Sums of squares for a spin-½ chain with YXY, XZ, ZX and Z terms

Each site n ∈ ℤ has a spin ½, with Pauli matrices Xₙ, Yₙ, Zₙ, and

H = Σₙ [YₙXₙ₊₁Yₙ₊₂ − 0.25 (XₙZₙ₊₁ + ZₙXₙ₊₁) − 2 Zₙ].

Bound the ground-state energy per site, e, by writing H as a constant plus squares.

Bounds are rounded outwards (lower ones down, upper ones up), but values after ≈ are rounded to the nearest. Gaps come from the printed numbers.

Term by term, e ≥ −3.5. Anticommuting terms do better, with a term shared among its translates where that helps: (Y₁X₂Y₃ − 0.25Z₁X₂ − 2Z₂)² = 5.0625 and (−0.125X₁Z₂ − 0.125X₂Z₃)² = 0.03125, so e ≥ −2.25 − √0.03125 ≥ −2.427.

A square A†A has a nonnegative mean, and a Pauli string's lies in [−1, 1]. Write ≃ for equality once summed over translates.
A = X₂Z₃ − 2Z₁Z₃ + 2Z₁Z₂Z₃ has A†A = 9 − 8Z₂ − 4Z₁X₂ ≃ 9 − 8Z₁ − 4Z₁X₂.
B = 7 − 6Z₂ − X₂Z₃ + 4Y₁X₂Y₃ has B†B = 102 − 84Z₂ − 14X₂Z₃ + 56Y₁X₂Y₃ ≃ 102 − 84Z₁ − 14X₁Z₂ + 56Y₁X₂Y₃.
The summand of H is then ≃ (1/16) A†A + (1/56) B†B − 267/112, so e ≥ −267/112 ≈ −2.3839.

A better choice:
C = 9 − 8Z₂ − 2Z₁X₂ + 4Y₂X₃Y₄ has C†C = 165 − 144Z₂ − 36Z₁X₂ + 72Y₂X₃Y₄ ≃ 165 − 144Z₁ − 36Z₁X₂ + 72Y₁X₂Y₃.
D = 9 − 8Z₂ − 2X₂Z₃ + 4Y₁X₂Y₃ has D†D = 165 − 144Z₂ − 36X₂Z₃ + 72Y₁X₂Y₃ ≃ 165 − 144Z₁ − 36X₁Z₂ + 72Y₁X₂Y₃.
The summand of H is then ≃ (1/144) C†C + (1/144) D†D − 55/24, so e ≥ −55/24 ≈ −2.2917.

Matrix-product states of bond dimension χ give e ≤ −2.101 (χ = 2), −2.14609 (χ = 4) and −2.1461 (χ = 8 to 32). From its unrounded means, the best has ⟨C†C⟩ = 10.5 and ⟨D†D⟩ = 10.5. With their weights these contribute 0.073 + 0.073 = 0.146, which up to rounding is its excess over −55/24. The best product state found has −2.0583, which puts the correlation energy at about 0.0878. Gaps to −2.1461 below are fractions of that.

A semidefinite program finds the best squares built from all strings, of limited length, in a window of sites, with leftover terms of H bounded by their size:

most factors | most sites spanned | window | strings | e ≥ | gap | time
1 | 1 | 4 | 13 | −3.060 | 10× | 0.03 s
1 | 1 | 12 | 37 | −3.060 | 10× | 0.04 s
2 | 2 | 4 | 40 | −2.174 | 32% | 0.04 s
2 | 2 | 10 | 112 | −2.1514 | 6.0% | 0.4 s
2 | 3 | 6 | 100 | −2.1516 | 6.3% | 0.3 s
3 | 3 | 4 | 112 | −2.169 | 26% | 0.2 s
3 | 3 | 6 | 208 | −2.1508 | 5.4% | 3 s
2 | 3 | 10 | 184 | −2.1477 | 1.8% | 3 s

So −2.1477 ≤ e ≤ −2.1461. The lower bound comes from the row (2, 3, 10), by a separate certificate that is not printed. The row (2, 2, 10) falls from −2.1514 to −2.171 when the squares may not use YₙYₙ₊₁ anywhere, −2.167 without XₙXₙ₊₁, −2.166 without XₙYₙ₊₁, −2.166 without YₙXₙ₊₁, −2.163 without Yₙ, −2.160 without Xₙ, −2.1544 without YₙZₙ₊₁ and −2.1544 without ZₙYₙ₊₁. Other strings, which it uses no more than these, were not tested.

uncertified mean | best row's optimum | trial state
YₙXₙ₊₁Yₙ₊₂ | −0.182 | −0.175
XₙZₙ₊₁ | 0.234 | 0.234
ZₙXₙ₊₁ | 0.234 | 0.234
Zₙ | 0.924 | 0.927